Spectral gap of a quantum graph with ten vertices and 18 wires

The wires are AF, AH, BC, CG, DI, EJ, FG, FH, FI, GJ of length 1; AB, AC, BI, CD, DE, EF, HJ, IJ of length 2. The Hamiltonian is −d²/dx², with ψ continuous and outgoing slopes that add up to zero at each vertex, so λ₁ = 0. Bound the gap λ₂. Does deleting a wire raise it or lower it?

Bounds are rounded outwards (lower ones down, upper ones up). Percentages and ratios come from the printed bounds.

No single cut disconnects the graph, so rearrangement compares it with a ring of the same length 26: λ₂ ≥ π²/169 ≥ 0.0584.

From above, take ψ linear on each wire, with A = −4, B = −6, C = −4, D = 3, E = 6, F = 0, G = 0, H = −1, I = 1, J = 4.

wire | ℓ | ∫ψ′² | ∫ψ | ∫ψ²
AB | 2 | 2 | −10 | 152/3
AC | 2 | 0 | −8 | 32
AF | 1 | 16 | −2 | 16/3
AH | 1 | 9 | −5/2 | 7
BC | 1 | 4 | −5 | 76/3
BI | 2 | 49/2 | −5 | 62/3
CD | 2 | 49/2 | −1 | 26/3
CG | 1 | 16 | −2 | 16/3
DE | 2 | 9/2 | 9 | 42
DI | 1 | 4 | 2 | 13/3
EF | 2 | 18 | 6 | 24
EJ | 1 | 4 | 5 | 76/3
FG | 1 | 0 | 0 | 0
FH | 1 | 1 | −1/2 | 1/3
FI | 1 | 1 | 1/2 | 1/3
GJ | 1 | 16 | 2 | 16/3
HJ | 2 | 25/2 | 3 | 26/3
IJ | 2 | 9/2 | 5 | 14
all | 26 | 323/2 | −7/2 | 838/3

With its mean removed, λ₂ ≤ (323/2)/(838/3 − (−7/2)²/26) = 50388/87005 ≤ 0.5792.

On all such functions, ∫ψ′² − 0.57∫ψ² has the diagonal (1.86, 1.05, 1.86, 1.05, 1.05, 3.36, 2.43, 1.74, 1.86, 1.86) and the off-diagonals −1.095 for ℓ = 1 and −0.69 for ℓ = 2. Of its pivots 1.86, 0.794, −0.695, 1.74, 0.776, 3.47, 3.23, 1.32, 1.36, 0.130, one is negative, so these functions' gap exceeds 0.57. The rest of a general ψ vanishes at the vertices, adds its energy without a cross term, and costs at least π²/4. By Cauchy–Schwarz, 1/λ₂ ≤ 1/0.57 + 4/π², so λ₂ ≥ 0.4630. Dividing the wires into equal elements, the same two arguments give:

length | nodes | lower | upper | width/upper | time
1 | 18 | 0.499 | 0.527 | 5.3% | 1 ms
1/2 | 44 | 0.5032 | 0.5098 | 1.3% | 2 ms
1/4 | 96 | 0.5041 | 0.5058 | 0.34% | 6 ms
1/8 | 200 | 0.50439 | 0.50481 | 0.083% | 30 ms

On a wire of length ℓ, a solution of energy k² is fixed by its end values, which allows an exact count. The number of levels below k² is Σ⌊kℓ/π⌋ plus the number of negative Gaussian pivots of the vertex matrix with diagonal Σ cot kℓ and off-diagonals −1/sin kℓ.

Here every kℓ is below π, so only the pivots count.

k | pivots, A to J | count
0.71026 | 2.63, 1.08, −1.20, 2.32, 1.03, 4.85, 4.42, 1.86, 1.95, 3.7×10⁻⁵ | 1
0.71027 | 2.63, 1.08, −1.20, 2.32, 1.02, 4.85, 4.42, 1.86, 1.95, −0.00044 | 2

The count alone gives 0.504469 ≤ λ₂ ≤ 0.504484, and its lower bound is 8.6 times the first one.

Deleting a wire removes both a connection and some length. The same count is repeated for each wire.

deleted | trial ψ at its vertices | new λ₂ ≥ | new λ₂ ≤ | change of midpoint
BI | −6, 1 | 0.43246 | 0.43247 | −14%
CD | −4, 3 | 0.41824 | 0.41825 | −17%
EF | 6, 0 | 0.46756 | 0.46757 | −7.3%
HJ | −1, 4 | 0.46120 | 0.46121 | −8.6%
AF | −4, 0 | 0.42204 | 0.42205 | −16%
CG | −4, 0 | 0.38029 | 0.38030 | −25%
GJ | 0, 4 | 0.41477 | 0.41478 | −18%
AH | −4, −1 | 0.42688 | 0.42689 | −15%
DE | 3, 6 | 0.46902 | 0.46903 | −7.0%
IJ | 1, 4 | 0.49722 | 0.49723 | −1.4%
AB | −4, −6 | 0.53299 | 0.53300 | +5.7%
BC | −6, −4 | 0.45886 | 0.45887 | −9.0%
DI | 3, 1 | 0.42116 | 0.42117 | −17%
EJ | 6, 4 | 0.42597 | 0.42598 | −16%
FH | 0, −1 | 0.49648 | 0.49649 | −1.6%
FI | 0, 1 | 0.43431 | 0.43432 | −14%
AC | −4, −4 | 0.55396 | 0.55397 | +9.8%
FG | 0, 0 | 0.50450 | 0.50451 | +0.006%

Among these, the largest rise is 9.8%, for AC, and the largest fall is 25%, for CG.